Anticommuting sets for the Majorana–Hubbard model on a graph of eight sites and nine bonds

The γᵢ are Hermitian, with γᵢγⱼ + γⱼγᵢ = 2δᵢⱼ, and act on 16 states, of both fermion parities. A string is a Hermitian product such as iγ₁γ₂, and squares to 1. Enclose the lowest eigenvalue E₀ of
  (a) H = −2iγ₁γ₂ − 2iγ₂γ₃ − iγ₃γ₄ − iγ₃γ₅ − 2iγ₄γ₆ − 2iγ₅γ₆ − 2iγ₅γ₇ + iγ₆γ₈ − iγ₇γ₈ − 2γ₃γ₄γ₅γ₆ + γ₅γ₆γ₇γ₈
  (b) H = iγ₁γ₂ + iγ₂γ₃ + iγ₃γ₄ + iγ₃γ₅ + iγ₄γ₆ + iγ₅γ₆ + iγ₅γ₇ + iγ₆γ₈ + iγ₇γ₈ + γ₃γ₄γ₅γ₆ + γ₅γ₆γ₇γ₈

Bounds are rounded outwards (lower ones down, upper ones up). Percentages come from the rounded numbers as printed.

(a) Giving each term its own lowest eigenvalue, E₀ ≥ −17. These terms anticommute:
  iγ₁γ₂ with iγ₂γ₃
  iγ₂γ₃ with iγ₃γ₄, iγ₃γ₅, γ₃γ₄γ₅γ₆
  iγ₃γ₄ with iγ₃γ₅, iγ₄γ₆
  iγ₃γ₅ with iγ₅γ₆, iγ₅γ₇, γ₅γ₆γ₇γ₈
  iγ₄γ₆ with iγ₅γ₆, iγ₆γ₈, γ₅γ₆γ₇γ₈
  iγ₅γ₆ with iγ₅γ₇, iγ₆γ₈
  iγ₅γ₇ with iγ₇γ₈, γ₃γ₄γ₅γ₆
  iγ₆γ₈ with iγ₇γ₈, γ₃γ₄γ₅γ₆
A sum Σ aP of mutually anticommuting strings squares to Σ a², so it is at least −√(Σ a²). Splitting the terms into such groups,
  −2iγ₁γ₂ − 2iγ₂γ₃ ≥ −√(4 + 4) = −2√2
  −iγ₃γ₅ + γ₅γ₆γ₇γ₈ ≥ −√(1 + 1) = −√2
  −2iγ₄γ₆ − 2iγ₅γ₆ + iγ₆γ₈ ≥ −√(4 + 4 + 1) = −3
  −2γ₃γ₄γ₅γ₆ − 2iγ₅γ₇ ≥ −√(4 + 4) = −2√2
  −iγ₃γ₄ − iγ₇γ₈ ≥ −2 (term by term)
and E₀ ≥ −5 − 5√2 ≥ −12.0711.

Putting a = ⟨P⟩ gives Σ⟨P⟩² ≤ 1 on any such set. These inequalities can be added with weights, even where the sets overlap. The weighted sets
  6 × {iγ₁γ₂, iγ₂γ₃}
  4 × {iγ₂γ₃, iγ₃γ₄, iγ₃γ₅}
  1 × {iγ₃γ₅, iγ₅γ₆, iγ₅γ₇}
  6 × {iγ₅γ₇, γ₃γ₄γ₅γ₆}
  6 × {iγ₄γ₆, iγ₅γ₆, iγ₆γ₈}
  3 × {iγ₅γ₇, iγ₇γ₈}
  3 × {iγ₄γ₆, γ₅γ₆γ₇γ₈}
add up to 6⟨iγ₁γ₂⟩² + 10⟨iγ₂γ₃⟩² + 4⟨iγ₃γ₄⟩² + 5⟨iγ₃γ₅⟩² + 9⟨iγ₄γ₆⟩² + 7⟨iγ₅γ₆⟩² + 10⟨iγ₅γ₇⟩² + 6⟨iγ₆γ₈⟩² + 3⟨iγ₇γ₈⟩² + 6⟨γ₃γ₄γ₅γ₆⟩² + 3⟨γ₅γ₆γ₇γ₈⟩² ≤ 29. By Cauchy–Schwarz, with each squared coupling divided by its coefficient in that sum,
  ⟨H⟩² ≤ 29·(4/6 + 4/10 + 1/4 + 1/5 + 4/9 + 4/7 + 4/10 + 1/6 + 1/3 + 4/6 + 1/3) = 32393/252,
so E₀ ≥ −11.3378.

For an upper bound, start from the state with iγ₁γ₂ = iγ₅γ₆ = iγ₇γ₈ = 1, iγ₃γ₄ = −1. With c = cos θ and s = sin θ, U = exp(iθG/2) has U†PU = cP + i·sPG if P anticommutes with G. Apply U in turn for
  G = iγ₄γ₅, c₁ = 3/5, s₁ = −4/5
  G = iγ₅γ₈, c₂ = 15/17, s₂ = 8/17
  G = iγ₁γ₃, c₃ = 15/17, s₃ = −8/17
Only products of the fixed strings have nonzero means in the starting state, so ⟨iγ₁γ₂⟩ = c₃ = 15/17, ⟨iγ₂γ₃⟩ = −s₃ = 8/17, ⟨iγ₃γ₄⟩ = −c₁c₃ = −9/17, ⟨iγ₃γ₅⟩ = −s₁c₂c₃ = 180/289, ⟨iγ₄γ₆⟩ = −s₁ = 4/5, ⟨iγ₅γ₆⟩ = c₁c₂ = 9/17, ⟨iγ₅γ₇⟩ = s₂ = 8/17, ⟨iγ₆γ₈⟩ = −c₁s₂ = −24/85, ⟨iγ₇γ₈⟩ = c₂ = 15/17, ⟨γ₃γ₄γ₅γ₆⟩ = c₂c₃ = 225/289, ⟨γ₅γ₆γ₇γ₈⟩ = −c₁ = −3/5. This gives ⟨H⟩ = −2·(15/17) − 2·(8/17) + 9/17 − 180/289 − 2·(4/5) − 2·(9/17) − 2·(8/17) − 24/85 − 15/17 − 2·(225/289) − 3/5 ≤ −9.7211.

Hence −11.3378 ≤ E₀ ≤ −9.7211, a gap of 17% of the trial energy's depth below the spectrum's mean (at 0). Numerically (uncertified) E₀ ≈ −9.8030, so the lower bound has 95% of the slack. In the numerical ground state the sets have Σ⟨P⟩² ≈ 0.97, 0.92, 0.93, 0.84, 0.99, 0.98, 0.99. Equality in the bound would need, among other things, ⟨iγ₃γ₄⟩ ≈ 0.64, ⟨iγ₅γ₆⟩ ≈ 0.73 and ⟨γ₅γ₆γ₇γ₈⟩ ≈ −0.85, where that state has −0.52, 0.54 and −0.65.

(b) Term by term, E₀ ≥ −11. Grouping the terms,
  iγ₂γ₃ + iγ₃γ₄ + iγ₃γ₅ ≥ −√(1 + 1 + 1) = −√3
  iγ₄γ₆ + iγ₅γ₆ + iγ₆γ₈ ≥ −√(1 + 1 + 1) = −√3
  iγ₅γ₇ + iγ₇γ₈ ≥ −√(1 + 1) = −√2
  iγ₁γ₂ + γ₃γ₄γ₅γ₆ + γ₅γ₆γ₇γ₈ ≥ −3 (term by term)
and E₀ ≥ −3 − √2 − 2√3 ≥ −7.8784.

The weighted sets
  4 × {iγ₁γ₂, iγ₂γ₃}
  5 × {iγ₂γ₃, iγ₃γ₄, iγ₃γ₅}
  2 × {iγ₃γ₅, iγ₅γ₆, iγ₅γ₇}
  4 × {iγ₅γ₇, γ₃γ₄γ₅γ₆}
  3 × {iγ₄γ₆, iγ₅γ₆, iγ₆γ₈}
  4 × {iγ₆γ₈, iγ₇γ₈}
  4 × {iγ₄γ₆, γ₅γ₆γ₇γ₈}
add up to 4⟨iγ₁γ₂⟩² + 9⟨iγ₂γ₃⟩² + 5⟨iγ₃γ₄⟩² + 7⟨iγ₃γ₅⟩² + 7⟨iγ₄γ₆⟩² + 5⟨iγ₅γ₆⟩² + 6⟨iγ₅γ₇⟩² + 7⟨iγ₆γ₈⟩² + 4⟨iγ₇γ₈⟩² + 4⟨γ₃γ₄γ₅γ₆⟩² + 4⟨γ₅γ₆γ₇γ₈⟩² ≤ 26. By Cauchy–Schwarz,
  ⟨H⟩² ≤ 26·(1/4 + 1/9 + 1/5 + 1/7 + 1/7 + 1/5 + 1/6 + 1/7 + 1/4 + 1/4 + 1/4) = 17251/315,
so E₀ ≥ −7.4004.

For an upper bound, start from the state with iγ₁γ₂ = iγ₃γ₄ = iγ₅γ₆ = iγ₇γ₈ = −1. Apply U for
  G = iγ₂γ₄, c₁ = 24/25, s₁ = 7/25
Then ⟨iγ₁γ₂⟩ = ⟨iγ₃γ₄⟩ = ⟨γ₃γ₄γ₅γ₆⟩ = −c₁ = −24/25, ⟨iγ₂γ₃⟩ = −s₁ = −7/25, ⟨iγ₃γ₅⟩ = ⟨iγ₄γ₆⟩ = ⟨iγ₅γ₇⟩ = ⟨iγ₆γ₈⟩ = 0, ⟨iγ₅γ₆⟩ = ⟨iγ₇γ₈⟩ = ⟨γ₅γ₆γ₇γ₈⟩ = −1. This gives ⟨H⟩ = −24/25 − 7/25 − 24/25 − 1 − 1 − 24/25 − 1 = −6.16.

Hence −7.4004 ≤ E₀ ≤ −6.16, a gap of 20% of the trial energy's depth below the spectrum's mean (at 0). Numerically E₀ ≈ −6.1776, so the lower bound has 99% of the slack. In the ground state the sets have Σ⟨P⟩² ≈ 0.99, 1.00, 0.99, 0.87, 0.99, 1.00, 0.99. Equality in the bound would need, among other things, ⟨iγ₅γ₇⟩ ≈ −0.59, ⟨iγ₃γ₅⟩ ≈ −0.50 and ⟨iγ₆γ₈⟩ ≈ −0.50, where that state has −0.005, 0.001 and 0.001.